Two strictly correlated electrons in a dome-shaped dot with a dome-shaped core

In the continuous plane, two electrons have a density ρ that is the sum of a part ∝ (1 − r²/4) for r < 2, holding 1, and a part ∝ (1 − r²/36)² for r < 6, holding 1. Pairs at distance d repel with w = exp(−d/2)/d. V is the least mean repulsion of any plan, a joint distribution of the two positions with density ρ.

Bounds on the repulsion are rounded outwards (lower ones down, upper ones up). Gaps come from the printed numbers.

The distance is at most r₁ + r₂, with equality on opposite sides of the centre. Its mean is therefore at most ∫rρ = 1·(16/15) + 1·(96/35) = 80/21, and as w is falling and convex, V ≥ w(∫rρ) ≥ 0.0390. Convexity also makes it best to match small radii with large ones, since swapping partners brings two distances closer together whenever one pair has both larger radii. With N(r) the mean number within r, the optimal plan has N(r₁) = t and N(r₂) = 2 − t, for t uniform in (0, 1). The two radii meet at r = 1.52.

To bound its energy, cut t into K equal slices. Since w is convex, a pair's mean repulsion in a slice is at least w at its mean distance (Jensen), and at most the chord of w there, drawn across all distances that the positions' ranges allow (w at the least, if they are unbounded). For K = 5, with the chords from unrounded radii:
t | inner radius | outer radius | mean distance | repulsion ≥ | ≤
0 to 0.2 | 0 to 0.598 | 3.87 to 6.00 | 0.3950 + 4.474 | 0.0179 | 0.0258
0.2 to 0.4 | 0.598 to 0.865 | 3.08 to 3.87 | 0.737 + 3.46 | 0.0292 | 0.0318
0.4 to 0.6 | 0.865 to 1.09 | 2.37 to 3.08 | 0.9785 + 2.726 | 0.0423 | 0.0455
0.6 to 0.8 | 1.09 to 1.30 | 1.78 to 2.37 | 1.19 + 2.04 | 0.0615 | 0.0652
0.8 to 1 | 1.30 to 1.52 | 1.52 to 1.78 | 1.41 + 1.64 | 0.0713 | 0.0731

Averaging over the slices, with the last upper bound standing for V in gap/V:
K | V ≥ | V ≤ | gap/V | time
1 | 0.0390 | 0.1919 | 342% | <0.01 s
2 | 0.0434 | 0.0688 | 57% | <0.01 s
5 | 0.04444 | 0.04828 | 8.6% | <0.01 s
20 | 0.044735 | 0.044987 | 0.56% | 0.02 s
100 | 0.0447518 | 0.0447636 | 0.026% | 0.08 s
500 | 0.04475274 | 0.04475333 | 0.0013% | 0.4 s

The dual certificate is the Kantorovich potential u, with u′(r) = w′(r + f), where f is the partner's radius, and u(∞) = 0. Then u(r₁) + u(r₂) − w(d) is greatest on the plan, where it equals 0.1589, so V = ∫ρu − 0.1589. Uncertified values:
r | N(r) | f | w(r + f) | u(r) | u(f)
0.13 | 0.010 | 5.32 | 0.0120 | 0.1579 | 0.0130
0.29 | 0.049 | 4.78 | 0.0156 | 0.1564 | 0.0181
0.51 | 0.147 | 4.12 | 0.0213 | 0.1536 | 0.0266
0.74 | 0.300 | 3.45 | 0.0294 | 0.1494 | 0.0389
0.92 | 0.447 | 2.91 | 0.0385 | 0.1448 | 0.0525
1.1 | 0.611 | 2.335 | 0.0523 | 0.1386 | 0.0726
1.2 | 0.706 | 1.988 | 0.0637 | 0.1339 | 0.0886
1.4 | 0.895 | 1.6465 | 0.0716 | 0.1226 | 0.1078
1.6 | 1.069 | 1.44 | 0.0719 | 0.1106 | 0.1202
2 | 1.298 | 1.1965 | 0.0633 | 0.0880 | 0.1341
3.1 | 1.606 | 0.858 | 0.0349 | 0.0472 | 0.1465
4.1 | 1.849 | 0.517 | 0.0215 | 0.0269 | 0.1534